Temple's inequality for a quadratic potential with a 1/r⁴ core in two dimensions

(a) A particle in two dimensions has H = −∇² + V with V = 2r² + 1/(2r⁴) (ħ²/2m = 1). E₀ is its lowest energy with angular momentum ℓ = 3. Enclose E₀ from the mean and variance of H in simple states, with a proved bound on the next level.
(b) As in (a), with V = 2r² + 2/r⁴.

Bounds are rounded outwards (lower ones down, upper ones up), ρ is rounded down, and energy variances are rounded up. Gaps and percentages come from the rounded numbers as printed.

(a) Writing ψ = r³e^(3iθ)f(r) makes f a radial function in 8 dimensions, with ∇²f = f″ + 7f′/r and weight r⁷.

Let E₁ be the next level in this sector. The harmonic potential V₀ = 49r²/25 has levels eₙ = (7/5)(4n + 8). Since
  r⁴(V − V₀) = r⁶/25 + 1/2 ≥ 0
min–max gives E₁ ≥ 84/5.

If E₁ ≥ ρ, then (H − E₀)(H − ρ) ≥ 0, so a state of mean energy η < ρ and variance σ² gives Temple's bounds η − σ²/(ρ − η) ≤ E₀ ≤ η. Take ρ = 84/5.

For f = φ = √r·e^(−3r²/4), (H − 27/2)f = (−r²/4 − 13/(4r²) + 1/(2r⁴))φ. Averaging over the normalized φ², ⟨rⁿ⁺²⟩/⟨rⁿ⟩ = (n + 9)/3, so ⟨1/r⁸⟩ = 27/35, ⟨1/r⁶⟩ = 9/35, ⟨1/r⁴⟩ = 9/35, ⟨1/r²⟩ = 3/7, ⟨r²⟩ = 3 and ⟨r⁴⟩ = 11. Then
  (f, (H − 27/2)f) = ⟨−r²/4 − 13/(4r²) + 1/(2r⁴)⟩ = −3/4 − 39/28 + 9/70 = −141/70
  ‖(H − 27/2)f‖² = ⟨r⁴/16 + 13/8 − 1/(4r²) + 169/(16r⁴) − 13/(4r⁶) + 1/(4r⁸)⟩ = 11/16 + 13/8 − 3/28 + 1521/560 − 117/140 + 27/140 = 599/140
so η = 27/2 − 141/70 = 402/35 and σ² = 599/140 − (141/70)² = 271/1225. Thus E₀ ≥ 402/35 − (271/1225)/(84/5 − 402/35) = 10643/930 > 11.444.

So 11.444 ≤ E₀ ≤ 11.486, a gap of 0.46% of the height above the bottom of the well (9.09). Numerically (uncertified) E₀ ≈ 11.4696. On the same scale the lower bound misses it by 0.28%, and the upper by 0.18%. By Eckart's inequality this state has a squared overlap of at least (ρ − η)/(ρ − E₀) ≥ (186/35)/(84/5 − 11.444) ≥ 0.9922 with the true one.

(b) The isotonic potential V₀ = 49r²/25 + 31/(25r²) has levels eₙ = (7/5)(4n + 42/5). Since
  r⁴(V − V₀ + 1/5) = r⁶/25 + r⁴/5 − 31r²/25 + 2 = (r² − 2)²(r²/25 + 9/25) + r²/25 + 14/25 ≥ 0
min–max gives E₁ ≥ 434/25 − 1/5 = 429/25.

Take ρ = 17.

For f = φ = r e^(−5r²/6), (H − 50/3)f = (−7r²/9 − 7/r² + 2/r⁴)φ. Averaging over the normalized φ², ⟨rⁿ⁺²⟩/⟨rⁿ⟩ = 3(n + 10)/10, so ⟨1/r⁸⟩ = 625/1944, ⟨1/r⁶⟩ = 125/648, ⟨1/r⁴⟩ = 25/108, ⟨1/r²⟩ = 5/12, ⟨r²⟩ = 3 and ⟨r⁴⟩ = 54/5. Then
  (f, (H − 50/3)f) = ⟨−7r²/9 − 7/r² + 2/r⁴⟩ = −7/3 − 35/12 + 25/54 = −517/108
  ‖(H − 50/3)f‖² = ⟨49r⁴/81 + 98/9 − 28/(9r²) + 49/r⁴ − 28/r⁶ + 4/r⁸⟩ = 98/15 + 98/9 − 35/27 + 1225/108 − 875/162 + 625/486 = 113497/4860
so η = 50/3 − 517/108 = 1283/108 and σ² = 113497/4860 − (517/108)² < 0.438. Thus E₀ ≥ 1283/108 − 0.438/(17 − 1283/108) > 11.794.

So 11.794 ≤ E₀ ≤ 11.880, a gap of 1.1% of the height above the bottom of the well (8.08). Numerically (uncertified) E₀ ≈ 11.8594. On the same scale the lower bound misses it by 0.81%, and the upper by 0.25%. By Eckart's inequality this state has a squared overlap of at least (ρ − η)/(ρ − E₀) ≥ (553/108)/(17 − 11.794) ≥ 0.983 with the true one.